Barta bounds for the 2pσ level of NH⁷⁺ at R = 0.8

An electron in ℝ³ has H = −½Δ − 7/r_A − 1/r_B in atomic units, with A and B fixed 0.8 apart. With ξ = (r_A+r_B)/0.8 and η = (r_B−r_A)/0.8, 2pσ is f(ξ)g(η), where f has no node and g has one node. We enclose its energy E without any integral.

Bounds are rounded outwards (lower ones down, upper ones up). Gaps come from the printed bounds.

For E = −(25/8)p², 2r_Ar_B(H−E) acts on fg as the sum of
X = −(ξ²−1)∂² − 2ξ∂ + p²(ξ²−1) − 6.4ξ and Y = −(1−η²)∂² + 2η∂ + p²(1−η²) − 4.8η.
X's lowest eigenvalue α and Y's second β grow with p and cancel at 2pσ, so α + β ≥ 0 at some p proves E ≥ −(25/8)p². Barta's inequality, applied between the nodes, keeps them within the ranges of Xf/f and Yg/g for trial functions with the right numbers of nodes. These ratios have poles unless Xf and Yg vanish at the nodes.

From below, take p = 1.61, t = (ξ−1)/(ξ+1) in [0,1), and f = (ξ+1)^(0.99) e^(−1.61ξ)h(t). Then Xf/f has the term (3.22×1.99 − 6.4)ξ ≥ 0.0078, and the rest is −4.1778 − 0.9801t − [t(1−t)²h″ + (1 − 6.46t − 0.98t²)h′]/h. Put h = exp(∫v dt) with v = 0.15. That makes the rest
−4.3278 − 0.0336t + 0.192t² − 0.0225t³,
whose turning and end values are −4.3278 at t = 0, −4.3293 at 0.09 and −4.1919 at 1. Adding the ξ term's 0.0078, α ≥ −4.322.
Put g = (η−0.69)exp(∫v dη) with v = ℓ + (η−0.69)(0.19 − 0.11η), where ℓ ≈ 1.3170 has the least degree that makes Yg vanish at 0.69. Then Yg/g = 2.5921 − 4.8η − 2.5921η² − (1−η²)(1.6724 + 0.4107η − 0.1902η² − 0.0585η³ + 0.0121η⁴) + 2η(1.1859 + 0.2659η − 0.11η²) − (−3.4375 − 2.8541η − 0.38η² + 0.22η³), the last bracket coming from differentiating the factor (η−0.69). That is
4.3573 + 0.0153η + 0.1823η² + 0.0292η³ − 0.2023η⁴ − 0.0585η⁵ + 0.0121η⁶,
whose turning and end values are 4.3633 at η = −1, 4.3885 at −0.70, 4.3569 at −0.04, 4.4106 at 0.68 and 4.3353 at 1. So β ≥ 4.335, α + β ≥ 0.013, and E ≥ −(25/8)(1.61)² ≥ −8.101. Here and below, coefficients are shown rounded, but each step and value uses the exact ones.

From above, take p = 1.593, and f = (ξ+1)^(1.008) e^(−1.593ξ)h(t). Then Xf/f has the term (3.186×2.008 − 6.4)ξ ≤ −0.002512, and the rest is −4.2195 − 1.0161t − [t(1−t)²h″ + (1 − 6.356t − 1.016t²)h′]/h. Put h = exp(∫v dt) with v = 0.138. That makes the rest
−4.3575 − 0.1580t + 0.1783t² − 0.0190t³,
whose turning and end values are −4.3575 at t = 0, −4.3943 at 0.48 and −4.3562 at 1. Adding the ξ term's −0.002512, α ≤ −4.358.
Put g = (η−0.689)exp(∫v dη) with v = ℓ + (η−0.689)(0.181 − 0.087η), where ℓ ≈ 1.3117 has the least degree that makes Yg vanish at 0.689. Then Yg/g = 2.5376 − 4.8η − 2.5376η² − (1−η²)(1.6499 + 0.3980η − 0.1485η² − 0.0419η³ + 0.0076η⁴) + 2η(1.1870 + 0.2409η − 0.087η²) − (−3.4455 − 2.7974η − 0.362η² + 0.174η³)
= 4.3333 − 0.0267η + 0.1046η² + 0.0919η³ − 0.1560η⁴ − 0.0419η⁵ + 0.0076η⁶,
whose turning and end values are 4.2661 at η = −1, 4.3530 at −0.50, 4.3317 at 0.11, 4.3538 at 0.70 and 4.3127 at 1. So β ≤ 4.354, α + β ≤ −0.004, and E ≤ −(25/8)(1.593)² ≤ −7.930.

At p = 1.61, α's floor −4.322 becomes −5.16 without the coefficient 0.15. At p = 1.61, β's floor 4.335 becomes 2.98 with the node 0.69 at 0.64, 3.72 with the node 0.69 at 0.74, 3.72 without the coefficient 0.19 and 3.99 without the coefficient −0.11. Without (ξ+1)^(0.99), Xf/f would fall like −3.18ξ and give no bound.

Tuning p, the nodes and the polynomials in the two exponents, of the listed degrees in t and η, gives these bounds on E. It starts from a fit to the finite-difference results below. The slack is how far the floors lie under α and β at the true p.
degrees | lower | upper | gap/(−E) | slack under α, β | time
0, 1 | −11.8 | −7.2 | 57% | 0.8, 0.8 | 30 ms
0, 2 | −9.52 | −7.58 | 24% | 0.8, 0.2 | 50 ms
1, 3 | −8.036 | −7.942 | 1.2% | 0.002, 0.02 | 60 ms
1, 4 | −8.010 | −7.972 | 0.47% | 0.002, 0.0007 | 60 ms
2, 5 | −8.0050 | −8.0026 | 0.030% | 0.0003, 0.0005 | 70 ms
3, 7 | −8.003795 | −8.003736 | 0.00074% | 1×10⁻⁶, 1×10⁻⁵ | 0.1 s
4, 9 | −8.0037773 | −8.0037740 | 4.1×10⁻⁵% | <10⁻⁶, <10⁻⁶ | 0.1 s

Finite differences, uncertified, give E ≈ −8.00378 and α = −β ≈ −4.351, with g vanishing at η ≈ 0.690.